Ising model on the breathing pyrochlore lattice, with J₁, J₂, J₃, J₄′ and h

The infinite breathing pyrochlore lattice has sites (0,0,0), (2,2,0), (2,0,2), (0,2,2), repeated with periods (5,5,0), (5,0,5) and (0,5,5), with metric R² = x² + y² + z². Each site has a spin σ = ±1, and H = Σ J σᵢσⱼ − Σ h σᵢ, counting each pair once, with couplings labelled by symmetry class.

class | R² | example | pairs per site
1 | 8 | (0,0,0) to (2,2,0) | 3/2
2 | 18 | (−3,−3,0) to (0,0,0) | 3/2
3 | 38 | (0,0,0) to (5,−3,2) | 6
4′ | 50 | (0,0,0) to (5,5,0) | 3

Bound the ground-state energy per site, E₀, for (J₁, J₂, J₃, J₄′, h) = (−3, −1, 1, 1, 10), (4, −2, 1, 1, 12), (4, 1, −1, 1, 14), (8, 3, 4, 3, 1), (5, 3, 3, 1, 31) and (−12, −10, 3, 11, 25).

With spatial averages M = ⟨σ⟩ and C = ⟨σᵢσⱼ⟩, the energy per site is E = (3/2)J₁C₁ + (3/2)J₂C₂ + 6J₃C₃ + 3J₄′C₄′ − hM. An inequality that holds in every state of a small cluster can be averaged over all the cluster's symmetry images. That makes it a linear constraint on these moments in any configuration, periodic or not. Below, a, b, c, … are the values on a cluster's sites, in order, and brackets give the classes of their pairs. Each step adds a constraint that the last optimum violates, and minimizes E again. The steps were picked from a wider search, with the final certificate known.

For (−3, −1, 1, 1, 10), E = −10M − (9/2)C₁ − (3/2)C₂ + 6C₃ + 3C₄′. Term by term, E ≥ −25 at the moments (M, C₁, C₂, C₃, C₄′) = (1, 1, 1, −1, −1).
On the pair a (0,0,0), b (5,−3,2) [in class 3], L₁ = ⟨(1−a)(1−b)⟩ = 1 − 2M + C₃ ≥ 0. It was −2 at the last optimum; now linear programming gives E ≥ −15 at (0, 1, 1, −1, −1).
On the straight row a (−3,−3,0), b (0,0,0), c (2,2,0) [bc in class 1; ab in 2; ac in 4′], ⟨(a−b+c)²⟩ = 3 − 2C₁ − 2C₂ + 2C₄′ ≥ 1, as the sum is odd, so L₂ = 1 − C₁ − C₂ + C₄′ ≥ 0. It was −2; now E ≥ −12 at (0, 1, −1, −1, −1).
On (−5,2,−3), (0,0,0), (−3,5,2) [all pairs in class 3], (a+b+c)² ≥ 1 gives L₃ = 1 + 3C₃ ≥ 0. It was −2; now E ≥ −34/3 at (1/3, 1, −1, −1/3, −1).
On (0,0,0), (5,5,0) [in class 4′], L₄ = ⟨(1−a)(1−b)⟩ = 1 − 2M + C₄′ ≥ 0. It was −2/3; now E ≥ −31/3 at (1/3, 1, −1/3, −1/3, −1/3).
On the tetrahedron a (0,−3,−3), b (−3,0,−3), c (−5,−5,0), d (0,0,0) [ab, ad, bd in 2; ac, bc in 3; cd in 4′], ⟨(a+b+c+d−1)²⟩ = 5 − 8M + 6C₂ + 4C₃ + 2C₄′ ≥ 1, so L₅ = 2 − 4M + 3C₂ + 2C₃ + C₄′ ≥ 0. It was −4/3; now E ≥ −59/6 at (1/3, 1, 0, −1/3, 0).
On (−3,−3,0), (0,0,0), (2,0,2) [bc in 1; ab in 2; ac in 3], (a−b+c)² ≥ 1 gives L₆ = 1 − C₁ − C₂ + C₃ ≥ 0. It was −1/3; now E ≥ −19/2 at (1/2, 1, 0, 0, 0).
The certificate is E + 19/2 = (15/4)L₁ + (19/8)L₂ + (5/8)L₅ + L₆ + (9/8)(1 − C₁), in which no term is negative. From above, a search of periodic cells suggests σ = −1 only at (0,0,0), (2,2,0), (2,0,2), (0,2,2), with periods (10,0,0), (0,10,0), (0,0,10) (16-site cell). Per cell 0 of 24, 12 of 24, 48 of 96 and 24 of 48 pairs are antiparallel, which matches the optimum, so E₀ = −19/2.
Relative to the ordering energy (a uniformly random configuration’s energy minus this one’s), 19/2, the gap went 163%, 58%, 26%, 19%, 8.8%, 3.5%, 0, and dropping one constraint reopens it to 12% (L₁), 8.8% (L₅) or 3.5% (L₆). Dropping just L₂ costs nothing. For general couplings the multipliers are (3h − 3J₂ − 12J₃ − 6J₄′)/4 on L₁, (18J₄′ + h − 3J₂ − 12J₃)/8 on L₂, (3J₂ + 12J₃ + 6J₄′ − h)/8 on L₅, (12J₃ − h)/2 on L₆ and (3J₂ + 3h − 12J₁ − 36J₃ − 18J₄′)/8 on (1 − C₁). Varying h alone, the proof holds for 7 ≤ h ≤ 12.

For (4, −2, 1, 1, 12), E = −12M + 6C₁ − 3C₂ + 6C₃ + 3C₄′. With L₁ to L₆, E ≥ −16 at (1/3, −1, 1, −1/3, −1/3).
On (0,0,0), (2,2,0) [in class 1], L₇ = ⟨(1−a)(1−b)⟩ = 1 − 2M + C₁ ≥ 0. It was −2/3; now E ≥ −14 at (0, −1, 1, −1/3, −1).
On (0,0,0), (5,5,0), (2,0,2) [ac in 1; bc in 3; ab in 4′], (a+b+c)² ≥ 1 gives L₈ = 1 + C₁ + C₃ + C₄′ ≥ 0. It was −4/3; now E ≥ −12 at (1/3, −1/3, 1, −1/3, −1/3).
On the tetrahedron a (0,0,0), b (5,5,0), c (2,0,2), d (0,2,2) [ac, ad, cd in 1; bc, bd in 3; ab in 4′], ⟨(a+b+c+d−1)²⟩ = 5 − 8M + 6C₁ + 4C₃ + 2C₄′ ≥ 1, so L₉ = 2 − 4M + 3C₁ + 2C₃ + C₄′ ≥ 0. It was −4/3; now E ≥ −9 at (1/2, 0, 1, 0, 0).
The certificate is E + 9 = (3/2)L₁ + (3/4)L₂ + (9/4)L₉ + (9/4)(1 − C₂). Take σ = −1 only at (0,−3,−3), (−3,0,−3), (−3,−3,0), (0,0,0), with periods (10,0,0), (0,10,0), (0,0,10) (16-site cell). Per cell 12 of 24, 0 of 24, 48 of 96 and 24 of 48 pairs are antiparallel, which matches the optimum, so E₀ = −9.
Relative to the ordering energy, 9, the gap went 78%, 56%, 33%, 0, and dropping one constraint reopens it to 33% (L₉). Dropping just L₁ or L₂ costs nothing. The simpler choice of σ = −1 only where y ≡ 0, 7 mod 10 (8-site cell) has moments (0, −1/3, 1, −1/3, −1/3), so the certificate's nonzero term is L₁ = 2/3, and it lies (3/2)·(2/3) = 1 above the lower bound.

For (4, 1, −1, 1, 14), E = −14M + 6C₁ + (3/2)C₂ − 6C₃ + 3C₄′. With L₁ to L₉, E ≥ −33/2 at (0, −1, −1, 1, −1).
On (0,0,0), (2,2,0), (5,−3,2) [ab in 1; ac, bc in 3], (a+b−c)² ≥ 1 gives L₁₀ = 1 + C₁ − 2C₃ ≥ 0. It was −2; now E ≥ −23/2 at (1, 1, −1/3, 1, 1).
On (−3,−3,0), (0,0,0) [in class 2], L₁₁ = ⟨(1−a)(1−b)⟩ = 1 − 2M + C₂ ≥ 0. It was −4/3; now E ≥ −61/6 at (1/3, −1/3, −1/3, 1/3, −1/3).
On the regular tetrahedron a (0,−3,−3), b (−3,0,−3), c (−3,−3,0), d (0,0,0) [all pairs in class 2], ⟨(a+b+c+d−1)²⟩ = 5 − 8M + 12C₂ ≥ 1, so L₁₂ = 1 − 2M + 3C₂ ≥ 0. It was −2/3; now E ≥ −10 at (1/2, 0, 0, 1/2, 0).
The certificate is E + 10 = 3L₄ + 3L₇ + 3L₁₀ + (3/4)L₁₁ + (1/4)L₁₂. Take σ = −1 only at (2,5,−3), (0,0,0), (5,−3,2), (−3,2,5), with periods (10,0,0), (0,10,0), (0,0,10) (16-site cell). Per cell 12 of 24, 12 of 24, 24 of 96 and 24 of 48 pairs are antiparallel, which matches the optimum, so E₀ = −10.
Relative to the ordering energy, 10, the gap went 65%, 15%, 1.7%, 0, and dropping one constraint reopens it to 30% (L₄), 15% (L₇), 55% (L₁₀), 5.0% (L₁₁) or 1.7% (L₁₂). For general couplings the multipliers are 3J₄′ on L₄, (3J₁ + 6J₃)/2 on L₇, −3J₃ on L₁₀, (3h − 9J₁ − 3J₂ − 18J₃ − 18J₄′)/4 on L₁₁ and (3J₁ + 3J₂ + 6J₃ + 6J₄′ − h)/4 on L₁₂. Varying J₂ alone, the proof holds for 2/3 ≤ J₂ ≤ 2. Below 2/3 the structure is beaten by σ = +1 everywhere, with moments (1, 1, 1, 1, 1).

For (8, 3, 4, 3, 1), E = −M + 12C₁ + (9/2)C₂ + 24C₃ + 9C₄′. With L₁ to L₁₂, E ≥ −41/2 at (−1, −1, −1, −1/3, 1/3).
On a (5,2,−3), b (0,0,0), c (5,5,0), d (2,0,2), e (0,2,2) [bd, be, de in 1; ac in 2; ab, ad, cd, ce in 3; ae, bc in 4′], ⟨(a+b+c+d+e)²⟩ = 5 + 6C₁ + 2C₂ + 8C₃ + 4C₄′ ≥ 1, so L₁₃ = 2 + 3C₁ + C₂ + 4C₃ + 2C₄′ ≥ 0. It was −8/3; now E ≥ −301/26 at (−4/13, 23/39, −7/13, −1/3, −37/39).
On a (0,−3,−3), b (−3,0,−3), c (−3,−3,0), d (2,2,0), e (2,0,2) [de in 1; ab, ac, bc in 2; ad, ae, bd, ce in 3; be, cd in 4′], ⟨(a+b+c+d+e)²⟩ = 5 + 2C₁ + 6C₂ + 8C₃ + 4C₄′ ≥ 1, so L₁₄ = 2 + C₁ + 3C₂ + 4C₃ + 2C₄′ ≥ 0. It was −88/39; now E ≥ −137/12 at (1/6, 1/6, 1/6, −1/3, −2/3).
On a (0,−3,−3), b (−3,0,−3), c (−3,−3,0), d (0,0,0), e (2,2,0), f (2,0,2), g (0,2,2) [de, df, dg, ef, eg, fg in 1; ab, ac, ad, bc, bd, cd in 2; ae, af, be, bg, cf, cg in 3; ag, bf, ce in 4′], ⟨(a+b+c−d+e+f+g)²⟩ = 7 + 12C₃ + 6C₄′ ≥ 1, so L₁₅ = 1 + 2C₃ + C₄′ ≥ 0. It was −1/3; now E ≥ −45/4 at (1/4, 0, 0, −1/3, −1/3).
On a (0,−3,−3), b (−3,0,−3), c (−3,−3,0), d (2,2,0), e (2,0,2), f (0,2,2) [de, df, ef in 1; ab, ac, bc in 2; ad, ae, bd, bf, ce, cf in 3; af, be, cd in 4′], ⟨(a+b+c+d+e+f−1)²⟩ = 7 − 12M + 6C₁ + 6C₂ + 12C₃ + 6C₄′ ≥ 1, so L₁₆ = 1 − 2M + C₁ + C₂ + 2C₃ + C₄′ ≥ 0. It was −1/2; now E ≥ −11 at (0, 0, 0, −1/3, −1/3).
The certificate is E + 11 = 2L₃ + (61/16)L₁₃ + (1/16)L₁₄ + (3/4)L₁₅ + (1/2)L₁₆. Take σ = −1 only at (2,−3,−5), (0,5,−5), (0,−3,−3), (7,−3,0), (0,0,0), (−8,2,0), (−5,5,0), (5,−3,2), (2,0,2), (0,2,2), (7,5,2), (−5,0,5), (−3,2,5), (−3,0,7), (5,2,7), (2,5,7), with periods (0,10,0), (10,0,10), (10,0,−10) (32-site cell). Per cell 24 of 48, 24 of 48, 128 of 192 and 64 of 96 pairs are antiparallel, which matches the optimum, so E₀ = −11.
Relative to the ordering energy, 11, the gap went 86%, 5.2%, 3.8%, 2.3%, 0, and dropping one constraint reopens it to 36% (L₃), 56% (L₁₃), 0.65% (L₁₄), 2.3% (L₁₅) or 2.3% (L₁₆). As C₄′ = −1/3 − (2/3)L₃ + L₁₅, any configuration within ε of E₀ has −1/3 − (1/3)ε ≤ C₄′ ≤ −1/3 + (4/3)ε.

For (5, 3, 3, 1, 31), E = −31M + (15/2)C₁ + (9/2)C₂ + 18C₃ + 3C₄′. With L₁ to L₁₆, E ≥ −33/2 at (1/3, −2/9, −1/9, −1/3, 2/3).
On the sites of L₁₃, ⟨(a+b+c+d+e−2)²⟩ = 9 − 20M + 6C₁ + 2C₂ + 8C₃ + 4C₄′ ≥ 1, so L₁₇ = 4 − 10M + 3C₁ + C₂ + 4C₃ + 2C₄′ ≥ 0. It was −1/9; now E ≥ −148/9 at (1/3, −7/27, −1/9, −1/3, 7/9).
On the sites of L₁₅, ⟨(a+b+c+d+e+f+g−2)²⟩ = 11 − 28M + 12C₁ + 12C₂ + 12C₃ + 6C₄′ ≥ 1, so L₁₈ = 5 − 14M + 6C₁ + 6C₂ + 6C₃ + 3C₄′ ≥ 0. It was −14/9; now E ≥ −46/3 at (1/3, −1/3, 1/9, −1/3, 1).
On a (7,0,−3), b (0,0,0), c (2,2,0), d (5,5,0), e (5,−3,2), add these lines, whose means follow the arrows:
  −(a + b + c + e) → −4M
  bc → C₁
  ac + ad + ae + be + ce → 5C₃
  −bd → −C₄′
Over 2⁵ states the least sum is −3, so L₁₉ = 3 − 4M + C₁ + 5C₃ − C₄′ ≥ 0. It was −4/3; now E ≥ −44/3 at (1/3, 1/9, 1/9, −1/3, 1/9).
The certificate is E + 44/3 = (68/15)L₁ + (11/15)L₁₆ + (29/30)L₁₇ + (7/15)L₁₈ + (16/15)L₁₉. Take σ = −1 only where z ≡ 0, 7 mod 15 (12-site cell). Per cell 8 of 18, 8 of 18, 48 of 72 and 16 of 36 pairs are antiparallel, which matches the optimum, so E₀ = −44/3.
Relative to the ordering energy, 44/3, the gap went 13%, 12%, 4.5%, 0, and dropping one constraint reopens it to 5.0% (L₁), 2.4% (L₁₇), 2.9% (L₁₈) or 4.5% (L₁₉). Dropping just L₁₆ costs nothing. The simpler choice of σ = −1 only where x − z ≡ 3 mod 5 (4-site cell) has moments (1/2, 0, 0, 0, 1), so the certificate's nonzero terms are L₁₆ = 1, L₁₇ = 1 and L₁₈ = 1, and it lies (11/15)·1 + (29/30)·1 + (7/15)·1 = 13/6 above the lower bound.

For (−12, −10, 3, 11, 25), E = −25M − 18C₁ − 15C₂ + 18C₃ + 33C₄′. With L₁ to L₁₉, E ≥ −37 at (1/3, 5/9, 1/9, −1/3, −1/3).
On a (0,−3,−3), b (−3,0,−3), c (−3,−3,0), d (0,0,0), e (2,2,0), f (2,0,2) [de, df, ef in 1; ab, ac, ad, bc, bd, cd in 2; ae, af, be, cf in 3; bf, ce in 4′], ⟨(a+b+c−d+e+f−1)²⟩ = 7 − 8M − 2C₁ + 8C₃ + 4C₄′ ≥ 1, so L₂₀ = 3 − 4M − C₁ + 4C₃ + 2C₄′ ≥ 0. It was −8/9; now E ≥ −247/7 at (1/7, 3/7, −1/7, −1/7, −5/7).
On a cluster of 18 sites, optimized weights (not listed), checked on all 2¹⁸ states, give L₂₁ = 39 − 40M − 13C₁ − 9C₂ + 32C₃ + 39C₄′ ≥ 0. It was −24/7; now E ≥ −369/11 at (3/11, 7/11, −1/11, −1/11, −5/11).
The certificate is E + 369/11 = (487/44)L₂ + (83/66)L₄ + (7/33)L₅ + (1/3)L₂₀ + (67/132)L₂₁. Take σ = −1 only at (−3,−3,0), (0,0,0), (−8,2,0), (−5,5,0), (2,0,2), (0,2,2), (7,5,2), (5,7,2), (0,−5,5), (2,−3,5), (−5,0,5), (−3,2,5), (0,−3,7), (−3,0,7), (5,2,7), (2,5,7), with periods (10,10,0), (10,0,10), (0,10,10) (32-site cell). Per cell 24 of 48, 24 of 48, 96 of 192 and 96 of 96 pairs are antiparallel, and the moments are (0, 0, 0, 0, −1), so −369/11 ≤ E₀ ≤ −33. The gap, (7/33)·1 + (1/3)·1 = 6/11, comes from L₅ = 1 and L₂₀ = 1. The search did not close it.
Relative to the ordering energy, 33, the gap went 12%, 6.9%, 1.7%, and dropping one constraint widens it to 49% (L₂), 3.4% (L₄), 1.8% (L₅), 2.1% (L₂₀) or 6.9% (L₂₁). The simpler choice of σ = −1 only at (0,0,0), (2,2,0), (2,0,2), (0,2,2), with periods (10,0,0), (0,10,0), (0,0,10) (16-site cell) has moments (1/2, 1, 0, 0, 0), so the certificate's nonzero term is L₂₁ = 6, and it lies (67/132)·6 = 67/22 above the lower bound.

The searches whose results were kept took 3 s.